Is there a gap in a qutrit chain with the moves 02 ↔ 11, 10 ↔ 21 ↔ 22 and 12 ↔ 20?

Each site of an infinite chain has the states |0⟩, |1⟩, |2⟩, and H = Σhᵢ, where hᵢ acts on 2 consecutive sites as P₁ + P₂ + 3P₃ + P₄, with orthogonal projectors on
P₁: 3|02⟩ − 2|11⟩
P₂: |10⟩ − 2|21⟩ − |22⟩
P₃: 3|12⟩ − 2|20⟩
P₄: |01⟩
Bound Δ, the infimum of the positive spectrum over all finite defects and domain walls between zero-energy states.

All bounds are rounded outwards (lower ones down, upper ones up). The percentage width comes from the printed bounds, as does the percentage after “at least”, which is rounded down.

Up to period 3, the repeating pattern on which no term acts is 0.

Upper bounds. H maps a finite defect in such patterns only to other shapes and positions of it, and any positive level among these is at least Δ (z is the Bloch phase per step, tried at ±1). A search of hundreds of defects for low levels gave this example:
- …000 11112 000… reaches more than 1000 shapes. Keeping 3, 10, 40, 200, 1000 of them, always adding the narrowest neighbour (widths up to 5, 5, 5, 6, 7), and minimizing ⟨H²⟩/⟨H⟩, which ignores zero modes, gives Δ ≤ 3.89, 1.03, 0.622, 0.585, 0.576, the last at z = −1.

On 3 sites, h₁+h₂ splits the strings on which it acts into connected classes:
001: 1
002 011: [[9,−6], [−6,17]]/13, characteristic polynomial 13x² − 26x + 9, eigenvalues (13 − 2√13)/13, (13 + 2√13)/13
the 23 strings connected to 010: eigenvalues 0 (×2), 0.000222, 0.0603, 0.126, 0.192, …

Lower bounds. Let εₘ be the least nonzero level of m consecutive terms with open ends. Terms more than 1 apart commute, so their products are ≥ 0, and ‖h‖ ≤ 3. Squaring the block and adding its translates, as Knabe did, then gives Δ ≥ (mεₘ − 3)/(m − 1), which no length below makes positive. More flexibly, a semidefinite program makes Σᵢⱼhᵢhⱼ/(m − |i − j|) − γΣhᵢ/m + Y⊗1 − 1⊗Y ≥ 0 on the block, where Y acts on the excited states of m − 1 terms, within each class of strings that they connect. Over all translates Y cancels and only distant products are missing, so H² ≥ γH and Δ ≥ γ.
m | largest matrix | εₘ ≥ | in the class of | unknowns in Y | γ | seconds
2 | 23 | 0.000221 | 010 | 4 | fails (≈ −1.4) | 0.02
3 | 77 | 0.00189 | 0010 | 235 | fails (≈ −0.023) | 0.1
4 | 239 | 0.00258 | 00010 | 3007 | 0.416 | 8

What mattered at m = 4. Each version of that inequality is limited by a worst block state (uncertified), whose products at distance 0, 1, … add up to about the best γ, in units of its energy. With Y = 0 it has 22, 43, 28, 7% of its energy on successive terms, whereas Y forces equal shares.
version | % of its energy in the leading parts of h | products by distance | γ
Y = 0 | P₃: 47, P₁: 26, P₂: 24, P₄: 3 | 1.949, −2.529, 0.080, 0.010 | none
no products beyond distance 1 | P₂: 46, P₁: 25, P₄: 17, P₃: 12 | 1.235, −1.275 | none
full | P₁: 44, P₂: 38, P₃: 13, P₄: 5 | 1.271, −1.115, 0.165, 0.096 | 0.416

So 0.416 ≤ Δ ≤ 0.576, a width of 28% of the upper bound. The level ε₄ ≤ 0.00259, with 21, 42, 31, 6% of its energy on successive terms, lies at least 99% below Δ: the ends put it inside the bulk gap.